He₃⁵⁺ as a symmetric line: a two-sided bound from Temple's inequality, with the next level bounded by Sturmians

An electron moves around these fixed nuclei, with positions (x, y, z) in bohr:
  1: charge 2 at (0, 0, 0)
  2: charge 2 at (0, 0, 1.4)
  3: charge 2 at (0, 0, −1.4)
E is the ground-state energy. In atomic units, without the constant repulsion between the nuclei, H = −∇²/2 + V, where V is the sum over the nuclei of −(charge)/(distance from the nucleus). Write Δ for ∇².
A variational calculation with many Gaussians gives E ≈ −4.9874 (computed). It guides the search, but the proof does not rely on it. The task is to bound E from both sides, without a basis set. Proved bounds are rounded outwards at each step, and the window comes from the printed bounds.

Let E₁ be the next level among states that are even in x, y and z, as the lowest one is. On these states (H − E)(H − E₁) ≥ 0, as no level lies between. For a trial state with mean ⟨H⟩ < E₁ and variance σ² = ⟨H²⟩ − ⟨H⟩², that gives
  ⟨H⟩ − σ²/(E₁ − ⟨H⟩) ≤ E ≤ ⟨H⟩ (Temple's inequality).
E₁ may be replaced by a proved lower bound that is still above ⟨H⟩, but not by a variational estimate, which is too high. So first bound E₁ from below.

Let T = (k² − ∇²)/2. By the Birman–Schwinger principle, H has as many levels below −k²/2 as −kT⁻¹V has eigenvalues above k. For one nucleus of charge Z, that operator's eigenvalues are Z/n, and its eigenfunctions are the Sturmians of shell n, which are hydrogen-like orbitals that all have the exponent k. Keep the shells n ≤ N on each nucleus, and raise its other eigenvalues to Z/(N + 1). In the inner product ⟨f|T|g⟩, that gives
  −kT⁻¹V ≤ C + F,
where the number C is the sum of Z/(N + 1) over the nuclei, and F is the sum of Z(1/n − 1/(N + 1)) times the projection on each shell that is kept. F has finite rank, so its eigenvalues are those of a small matrix of the Sturmians' overlaps. These are polynomials times exponentials, such as (1 + kR) exp(−kR) for two 1s Sturmians a distance R apart. If C plus F's second largest eigenvalue on these states is at most k, then E₁ ≥ −k²/2. Each step tries one more shell on each group of nuclei, up to N = 3, and keeps the best if it gains enough. Here are the smallest such k, rounded up, as shells are added, where N is listed for the groups of nuclei {1} and {2, 3}:
  N | size of the matrix | C | k | F's two largest eigenvalues | −k²/2, rounded down
  1, 1 | 2 | 3.000 | 3.97 | 1.036, 0.964 | −7.89
  2, 1 | 3 | 2.667 | 3.67 | 1.344, 1.001 | −6.74
  1, 2 | 4 | 2.333 | 3.36 | 1.357, 1.020 | −5.65 (kept)
  2, 2 | 5 | 2.000 | 3.26 | 1.478, 1.253 | −5.32
  1, 3 | 8 | 2.000 | 3.15 | 1.539, 1.149 | −4.97 (kept)
  2, 3 | 9 | 1.667 | 3.04 | 1.690, 1.368 | −4.63 (kept)
  3, 3 | 12 | 1.500 | 2.96 | 1.857, 1.454 | −4.39 (kept)
At k = 2.96, the condition was verified in interval arithmetic, which proves E₁ ≥ −4.39.

Terms that are alike share a coefficient, and are written as sums:
  Σ is over all the nuclei
  Σ_A is over nucleus 1
  Σ_B is over nuclei 2 and 3
  Σ_K is over the pairs (1, 2) and (1, 3), 1.4 apart
  Σ_L is over the pair (2, 3), 2.8 apart
  Σ_T is over the triple (1, 2, 3)
Inside a sum, a, b and d are the electron's distances from the first, second and third nucleus. So |∇a| = 1 and Δa = 2/a, and c = ∇a·∇b is the cosine of the angle between the directions to the two nuclei. Also r² = x² + y² + z².

Now take ψ = P, with P a combination of Slater-like functions, so that Hψ = VP − ΔP/2. The variance is the mean square of Hψ/ψ − ⟨H⟩, the deviation of the local energy. The tables of regions show where that is large, but do not steer the search. Each round scans a fixed list of functions, with exponents and constants sized from the variational calculation, skipping any that are nearly combinations of those in use. Of the candidates that do not raise ⟨H⟩ too far, it keeps the one that gives the least σ². The others shown are sampled afterwards, favouring a low σ² or ⟨H⟩ but leaving out near-ties with the one kept. These rounds are only computed, and the last state is then treated rigorously.

Using the computed E, draw an exponent at random near 0.9√(−2E), and round it. Start with equal orbitals on all the nuclei, P = Σ(exp(−3a)).
Then ⟨H⟩ ≈ −4.437 and σ² ≈ 7.4. Temple's correction is about 7.4/0.047 ≈ 160.

Round 1. The variance comes from these regions:
  region | probability | share of σ² | mean deviation there
  within 0.5 of nucleus 1 | 19% | 24% | 0.5
  within 0.5 of nucleus 2 or 3 | 34% | 62% | 1.5
  in between | 41% | 12% | −1.3
  over 1 from every nucleus | 6% | 2% | −1.3
Some of the candidates have these Laplacians:
  f = Σ_K(exp(−2a − 2b)), Δf = Σ_K((−4/a − 4/b + 8 + 8c) exp(−2a − 2b)).
  f = Σ_K(exp(−1.5a − 1.5b)), Δf = Σ_K((−3/a − 3/b + 4.5 + 4.5c) exp(−1.5a − 1.5b)).
  f = Σ_B(exp(−4a)), Δf = Σ_B((16 − 8/a) exp(−4a)).
  f = Σ_K((a + b) exp(−1.5a − 1.5b)), Δf = Σ_K((2/a + 2/b − 12 − 3a/b − 3b/a + 4.5a + 4.5b − 6c + 4.5ac + 4.5bc) exp(−1.5a − 1.5b)).
  f = Σ_K(exp(−1.5a − 1.5b)/(a + b)), Δf = Σ_K((−3/(a(a + b)) − 3/(b(a + b)) + 4.5(1 + c)/(a + b) − 2/(a(a + b)²) − 2/(b(a + b)²) + 6(1 + c)/(a + b)² + 4(1 + c)/(a + b)³) exp(−1.5a − 1.5b)).
  f = Σ_L(exp(−1.5a − 1.5b)/(a + b)), Δf = Σ_L((−3/(a(a + b)) − 3/(b(a + b)) + 4.5(1 + c)/(a + b) − 2/(a(a + b)²) − 2/(b(a + b)²) + 6(1 + c)/(a + b)² + 4(1 + c)/(a + b)³) exp(−1.5a − 1.5b)).
With the coefficients that minimize σ² for each of the 82 candidates, the results include:
  function | its coefficient | ⟨H⟩ | σ²
  Σ_K(exp(−2a − 2b)) | 19 | −4.732 | 1.94
  Σ_K(exp(−1.5a − 1.5b)) | 8.3 | −4.914 | 0.358
  Σ_B(exp(−4a)) | −0.49 | −4.704 | 3.79
  Σ_T(exp(−a − b − d)) | 25 | −4.971 | 0.329
  Σ_K((a + b) exp(−1.5a − 1.5b)) | 2.7 | −4.902 | 0.271
  Σ_K(exp(−1.5a − 1.5b)/(a + b)) | 12 | −4.721 | 2.58
  Σ_L(exp(−1.5a − 1.5b)/(a + b)) | 120 | −4.863 | 1.03
Keep Σ_K((a + b) exp(−1.5a − 1.5b)). Rounded, P = Σ(exp(−3a)) + 2.7 Σ_K((a + b) exp(−1.5a − 1.5b)).
Then ⟨H⟩ ≈ −4.90 and σ² ≈ 0.27. Temple's correction is about 0.27/0.51 ≈ 0.53.

Round 2. The variance comes from these regions:
  region | probability | share of σ² | mean deviation there
  within 0.5 of nucleus 1 | 16% | 48% | −0.8
  within 0.5 of nucleus 2 or 3 | 15% | 28% | 0.2
  in between | 52% | 14% | 0.05
  over 1 from every nucleus | 17% | 10% | 0.41
Some of the candidates have these Laplacians:
  f = Σ_K(a exp(−3b)), Δf = Σ_K((2/a − 6a/b + 9a − 6c) exp(−3b)).
  f = Σ_K((a² − b²) exp(−4a)), Δf = Σ_K((−24a + 8b²/a + 16a² − 16b² + 16bc) exp(−4a)).
  f = z² exp(−4√(0.5 + r²)), Δf = (2 + 16r²z²/(0.5 + r²) + 4r²z²/((0.5 + r²)√(0.5 + r²)) − 28z²/√(0.5 + r²)) exp(−4√(0.5 + r²)).
  f = Σ_K(exp(−2.4a − 0.6b)), Δf = Σ_K((−4.8/a − 1.2/b + 0.36(17 + 8c)) exp(−2.4a − 0.6b)).
With the coefficients that minimize σ² for each of the 81 candidates, the results include:
  function | its coefficient | ⟨H⟩ | σ²
  Σ_K(a exp(−3b)) | −0.34 | −4.955 | 0.121
  Σ_K((a² − b²) exp(−4a)) | −0.11 | −4.924 | 0.189
  z² exp(−4√(0.5 + r²)) | 2.9 | −4.901 | 0.268
  Σ_K(exp(−1.5a − 1.5b)) | 3.1 | −4.929 | 0.182
  Σ_K(exp(−2.4a − 0.6b)) | 2.4 | −4.977 | 0.0558
Keep Σ_K(exp(−2.4a − 0.6b)). Rounded, P = Σ(exp(−3a)) + 3.4 Σ_K((a + b) exp(−1.5a − 1.5b)) + 2.4 Σ_K(exp(−2.4a − 0.6b)).
Then ⟨H⟩ ≈ −4.977 and σ² ≈ 0.056. Temple's correction is about 0.056/0.59 ≈ 0.095.

Round 3. The variance comes from these regions:
  region | probability | share of σ² | mean deviation there
  within 0.5 of nucleus 1 | 25% | 23% | −0.14
  within 0.5 of nucleus 2 or 3 | 9% | 26% | −0.24
  in between | 52% | 24% | 0.02
  over 1 from every nucleus | 14% | 27% | 0.31
Some of the candidates have these Laplacians:
  f = Σ_L(exp(−2a − 2b)), Δf = Σ_L((−4/a − 4/b + 8 + 8c) exp(−2a − 2b)).
  f = Σ_A(exp(−3a)), Δf = Σ_A((9 − 6/a) exp(−3a)).
  f = Σ_K(exp(−3b)/(0.5 + a)), Δf = Σ_K((−6/(b(0.5 + a)) + 9/(0.5 + a) − 2/(a(0.5 + a)²) + 6c/(0.5 + a)² + 2/(0.5 + a)³) exp(−3b)).
  f = Σ_K(exp(−3b)/(2 + a)), Δf = Σ_K((−6/(b(2 + a)) + 9/(2 + a) − 2/(a(2 + a)²) + 6c/(2 + a)² + 2/(2 + a)³) exp(−3b)).
  f = Σ_A(a² exp(−4a)), Δf = Σ_A((6 − 24a + 16a²) exp(−4a)).
  f = Σ_A(a exp(−10a)), Δf = Σ_A((2/a − 40 + 100a) exp(−10a)).
With the coefficients that minimize σ² for each of the 80 candidates, the results include:
  function | its coefficient | ⟨H⟩ | σ²
  Σ_L(exp(−2a − 2b)) | 81 | −4.9853 | 0.0185
  Σ_A(exp(−3a)) | −1.7 | −4.9843 | 0.0243
  Σ_K(exp(−3b)/(0.5 + a)) | 14 | −4.9842 | 0.0197
  Σ_K(exp(−3b)/(2 + a)) | −14 | −4.9851 | 0.0138
  Σ_A(a² exp(−4a)) | 0.87 | −4.9789 | 0.0540
  Σ_A(a exp(−10a)) | 0.45 | −4.9782 | 0.0514
Keep Σ_K(exp(−3b)/(2 + a)). Rounded, P = Σ(exp(−3a)) − 7.8 Σ_K((a + b) exp(−1.5a − 1.5b)) − 13 Σ_K(exp(−2.4a − 0.6b)) − 13.5 Σ_K(exp(−3b)/(2 + a)).
Then ⟨H⟩ ≈ −4.985 and σ² ≈ 0.014. Temple's correction is about 0.014/0.60 ≈ 0.023.

Round 4. The variance comes from these regions:
  region | probability | share of σ² | mean deviation there
  within 0.5 of nucleus 1 | 27% | 11% | −0.04
  within 0.5 of nucleus 2 or 3 | 8% | 42% | −0.19
  in between | 52% | 21% | 0.01
  over 1 from every nucleus | 13% | 26% | 0.15
Some of the candidates have these Laplacians:
  f = Σ_A(exp(−4a)), Δf = Σ_A((16 − 8/a) exp(−4a)).
  f = Σ_B(a exp(−4a)), Δf = Σ_B((2/a − 16 + 16a) exp(−4a)).
  f = Σ_L(exp(−2.4a − 0.6b) + exp(−0.6a − 2.4b)), Δf = Σ_L((−4.8/a − 1.2/b + 0.36(17 + 8c)) exp(−2.4a − 0.6b) + (−1.2/a − 4.8/b + 0.36(17 + 8c)) exp(−0.6a − 2.4b)).
  f = Σ_K(ab exp(−1.5a − 1.5b)), Δf = Σ_K((2a/b + 2b/a − 6a − 6b + 2c + 4.5ab − 3ac − 3bc + 4.5abc) exp(−1.5a − 1.5b)).
With the coefficients that minimize σ² for each of the 77 candidates, the results include:
  function | its coefficient | ⟨H⟩ | σ²
  Σ_A(exp(−4a)) | 0.88 | −4.9852 | 0.0131
  Σ_B(a exp(−4a)) | −0.96 | −4.9863 | 0.00613
  Σ_L(exp(−2.4a − 0.6b) + exp(−0.6a − 2.4b)) | −5.6 | −4.9855 | 0.0124
  Σ_K(ab exp(−1.5a − 1.5b)) | 36 | −4.9865 | 0.00706
  Σ_A(exp(−3a)) | 1.3 | −4.9852 | 0.0136
Keep Σ_B(a exp(−4a)). Rounded, P = Σ(exp(−3a)) − 6.3 Σ_K((a + b) exp(−1.5a − 1.5b)) − 11.6 Σ_K(exp(−2.4a − 0.6b)) − 13.5 Σ_K(exp(−3b)/(2 + a)) − Σ_B(a exp(−4a)).
Then ⟨H⟩ ≈ −4.986 and σ² ≈ 0.0061. Temple's correction is about 0.0061/0.60 ≈ 0.010.

Round 5. The variance comes from these regions:
  region | probability | share of σ² | mean deviation there
  within 0.5 of nucleus 1 | 26% | 29% | −0.03
  within 0.5 of nucleus 2 or 3 | 10% | 10% | 0.01
  in between | 52% | 34% | −0.01
  over 1 from every nucleus | 12% | 27% | 0.09
Some of the candidates have these Laplacians:
  f = exp(−4√(1 + r²)), Δf = (16r²/(1 + r²) + 4r²/((1 + r²)√(1 + r²)) − 12/√(1 + r²)) exp(−4√(1 + r²)).
  f = exp(−3√(0.5 + r²)), Δf = (9r²/(0.5 + r²) + 3r²/((0.5 + r²)√(0.5 + r²)) − 9/√(0.5 + r²)) exp(−3√(0.5 + r²)).
  f = Σ_K(exp(−3a)/(0.5 + b)), Δf = Σ_K((−6/(a(0.5 + b)) + 9/(0.5 + b) − 2/(b(0.5 + b)²) + 6c/(0.5 + b)² + 2/(0.5 + b)³) exp(−3a)).
  f = Σ_K((a + b)² exp(−1.5a − 1.5b)), Δf = Σ_K((4(a + b)/a − 3(a + b)²/a + 4(a + b)/b − 3(a + b)²/b + 4(1 + c) − 12(1 + c)(a + b) + 4.5(1 + c)(a + b)²) exp(−1.5a − 1.5b)).
  f = Σ_K(exp(−3a − 1.5b)), Δf = Σ_K((−6/a − 3/b + 11.25 + 9c) exp(−3a − 1.5b)).
  f = z² exp(−3√(1 + r²))/(1 + r²), Δf = (2/(1 + r²) − 21z²/((1 + r²)√(1 + r²)) − 14z²/(1 + r²)² + 9r²z²/(1 + r²)² + 15r²z²/((1 + r²)²√(1 + r²)) + 8r²z²/(1 + r²)³) exp(−3√(1 + r²)).
With the coefficients that minimize σ² for each of the 76 candidates, the results include:
  function | its coefficient | ⟨H⟩ | σ²
  exp(−4√(1 + r²)) | −51 | −4.98706 | 0.00296
  exp(−3√(0.5 + r²)) | −7.7 | −4.98702 | 0.00318
  Σ_K(exp(−3a)/(0.5 + b)) | 5.7 | −4.98700 | 0.00349
  Σ_K((a + b)² exp(−1.5a − 1.5b)) | 0.61 | −4.98642 | 0.00551
  Σ_K(exp(−3a − 1.5b)) | 4.1 | −4.98703 | 0.00277
  z² exp(−3√(1 + r²))/(1 + r²) | 8.7 | −4.98673 | 0.00396
Keep Σ_K(exp(−3a − 1.5b)). Rounded, P = Σ(exp(−3a)) − 5.2 Σ_K((a + b) exp(−1.5a − 1.5b)) − 12.5 Σ_K(exp(−2.4a − 0.6b)) − 12.9 Σ_K(exp(−3b)/(2 + a)) − Σ_B(a exp(−4a)) + 4.1 Σ_K(exp(−3a − 1.5b)).
Then ⟨H⟩ ≈ −4.9870 and σ² ≈ 0.0028. Temple's correction is about 0.0028/0.60 ≈ 0.0047.

Round 6. The variance comes from these regions:
  region | probability | share of σ² | mean deviation there
  within 0.5 of nucleus 1 | 27% | 12% | 0.015
  within 0.5 of nucleus 2 or 3 | 9% | 26% | within ±0.005
  in between | 52% | 32% | −0.022
  over 1 from every nucleus | 12% | 30% | 0.06
Some of the candidates have these Laplacians:
  f = Σ_A(exp(−10a)), Δf = Σ_A((100 − 20/a) exp(−10a)).
  f = z² exp(−3√(0.5 + r²))/(0.5 + r²), Δf = (2/(0.5 + r²) − 21z²/((0.5 + r²)√(0.5 + r²)) − 14z²/(0.5 + r²)² + 9r²z²/(0.5 + r²)² + 15r²z²/((0.5 + r²)²√(0.5 + r²)) + 8r²z²/(0.5 + r²)³) exp(−3√(0.5 + r²)).
  f = Σ_L(ab exp(−1.5a − 1.5b)), Δf = Σ_L((2a/b + 2b/a − 6a − 6b + 2c + 4.5ab − 3ac − 3bc + 4.5abc) exp(−1.5a − 1.5b)).
With the coefficients that minimize σ² for each of the 73 candidates, the results include:
  function | its coefficient | ⟨H⟩ | σ²
  Σ_A(exp(−10a)) | −0.035 | −4.98704 | 0.00258
  Σ_K(exp(−2a − 2b)) | 6.9 | −4.98727 | 9.46×10⁻⁴
  Σ_K(exp(−3a)/(0.5 + b)) | no gain (meaning under about 1%)
  Σ_K(exp(−1.5a − 1.5b)/(a + b)) | 6.1 | −4.98718 | 0.00144
  z² exp(−3√(0.5 + r²))/(0.5 + r²) | no gain
  Σ_L(ab exp(−1.5a − 1.5b)) | 6.4 | −4.98718 | 0.00206
Keep Σ_K(exp(−2a − 2b)). Rounded, P = Σ(exp(−3a)) + 3.2 Σ_K((a + b) exp(−1.5a − 1.5b)) + 7.4 Σ_K(exp(−2.4a − 0.6b)) + 2.2 Σ_K(exp(−3b)/(2 + a)) + 0.55 Σ_B(a exp(−4a)) − 8.7 Σ_K(exp(−3a − 1.5b)) + 6.9 Σ_K(exp(−2a − 2b)).
Then ⟨H⟩ ≈ −4.9873 and σ² ≈ 9.7×10⁻⁴. Temple's correction is about 9.7×10⁻⁴/0.60 ≈ 0.0016.
One more round still finds a gain, but only six rounds were planned, so stop here.

For the last state kept, integration with interval arithmetic on boxes, with separate bounds at the nuclei and far away, gives −4.98735 ≤ ⟨H⟩ ≤ −4.98720 and σ² ≤ 9.76×10⁻⁴. Temple's correction is at most 9.76×10⁻⁴/0.597 ≤ 0.00164, which proves −4.98899 ≤ E ≤ −4.98720, a window of 0.0018.